An exciton in a dielectric quantum well

Both carriers lie in the midplane of a slab of width L = 1, with 7/3 times its surroundings' permittivity, so v = 1/r + 2Σ 0.4ⁿ/√(r² + n²) over n ≥ 1. In excitonic units the relative motion in the continuum plane has H = −½∇² + V, with V = −v. Enclose E, the second level with angular momentum m = 1.

Bounds are rounded outwards (lower ones down, upper ones up), and coefficients so as to lower each tangent and raise the parabola. Gaps and percentages come from the printed numbers.

On radial functions, with measure r dr, H = −½(d²/dr² + (1/r)d/dr) + 0.5/r² + V. Near 0, v ≈ 1/r + 1.022, and far out v ≈ (7/3)/r − (70/27)/r³. Since V ≥ −(7/3)/r, the Coulomb level with one node, n = 5/2, gives E ≥ −(7/3)²/(2·2.5²) = −98/225. V is convex in 1/r, so it lies above its tangent at r = 3.2, −0.0688 − 1.958/r. Hence E ≥ −0.0688 − 1.958²/(2·2.5²) ≥ −0.3756. V is concave in r², so it lies below the parabola −0.4598 + 0.00274r² that touches at r = 7.4. Its frequency is ω = √0.00548, so E ≤ −0.4598 + 4ω ≤ −0.1636.

Some values, each from the unrounded v:
r | r·v | V | tangent | parabola
0.2 | 1.20 | −6.01 | −9.86 | −0.460
0.5 | 1.47 | −2.93 | −3.98 | −0.459
1 | 1.77 | −1.77 | −2.03 | −0.457
3 | 2.16 | −0.721 | −0.721 | −0.435
4 | 2.22 | −0.555 | −0.558 | −0.416
5 | 2.25 | −0.451 | −0.460 | −0.391
8 | 2.30 | −0.287 | −0.314 | −0.284
10 | 2.31 | −0.231 | −0.265 | −0.186
30 | 2.33 | −0.0777 | −0.134 | 2.01

Temple's E ≥ ⟨H⟩ − variance/(ρ − ⟨H⟩) needs a floor ρ under all but two levels of m = 1. The tangent at r = 5.8, with n = 7/2, gives −0.018 − 2.168²/(2·3.5²) ≥ −0.2099. That is used as ρ.

Lehmann's and Ritz's bounds from r (1 + (α − 2/3)r)exp(−αr), with a geometric sequence of α chosen afresh in each row. The moments (uncertified) are Ritz's, and the variance is that of the mixture with the highest Temple bound. Gaps are relative to the binding at the best upper bound.
functions | first α | ratio | ⟨r⟩ | ⟨v⟩ | variance | lower | upper | gap/binding | seconds, given the α
2 | 0.75 | 1.3 | 5.07 | 0.576 | 4.1e-5 | −0.32634 | −0.32598 | 0.0011 | 0.02
3 | 0.75 | 1.3 | 5.03 | 0.582 | 3.9e-5 | −0.32634 | −0.32602 | 9.8e-4 | 0.02
4 | 0.7 | 1.5 | 5.02 | 0.583 | 1.2e-5 | −0.326102 | −0.326019 | 2.5e-4 | 0.02
6 | 0.6 | 1.3 | 5.03 | 0.583 | 9.3e-7 | −0.3260342 | −0.3260275 | 2.1e-5 | 0.02
9 | 0.7 | 1.2 | 5.03 | 0.583 | 9.0e-9 | −0.326029380 | −0.326029304 | 2.3e-7 | 0.03

So −0.326029380 ≤ E ≤ −0.326029304. Half of the variance comes from r < 1.0 with two functions, and from r < 1.7 with 9. Relative to the binding energy, the earlier lower bounds fall short of the best upper one by 34% (Coulomb) and 15% (tangent).

Some low levels:
m, level | tangent | parabola | lower | upper
0, 1 | −3.001 | −1.301 | −2.92517 | −2.92516
1, 1 | −0.797 | −0.531 | −0.73879 | −0.73878
0, 2 | −0.797 | −0.275 | −0.66268 | −0.66267
2, 1 | −0.3756 | −0.275 | −0.36113 | −0.36112
1, 2 | −0.3756 | −0.1636 | −0.32603 | −0.32602
0, 3 | −0.3756 | −0.1069 | −0.30019 | −0.30018
So 2p lies at least 0.0761 below 2s, with which 1/r makes it degenerate. The first two s levels' upper bounds give binding energies in the ratio 4.4, against 9 for 1/r.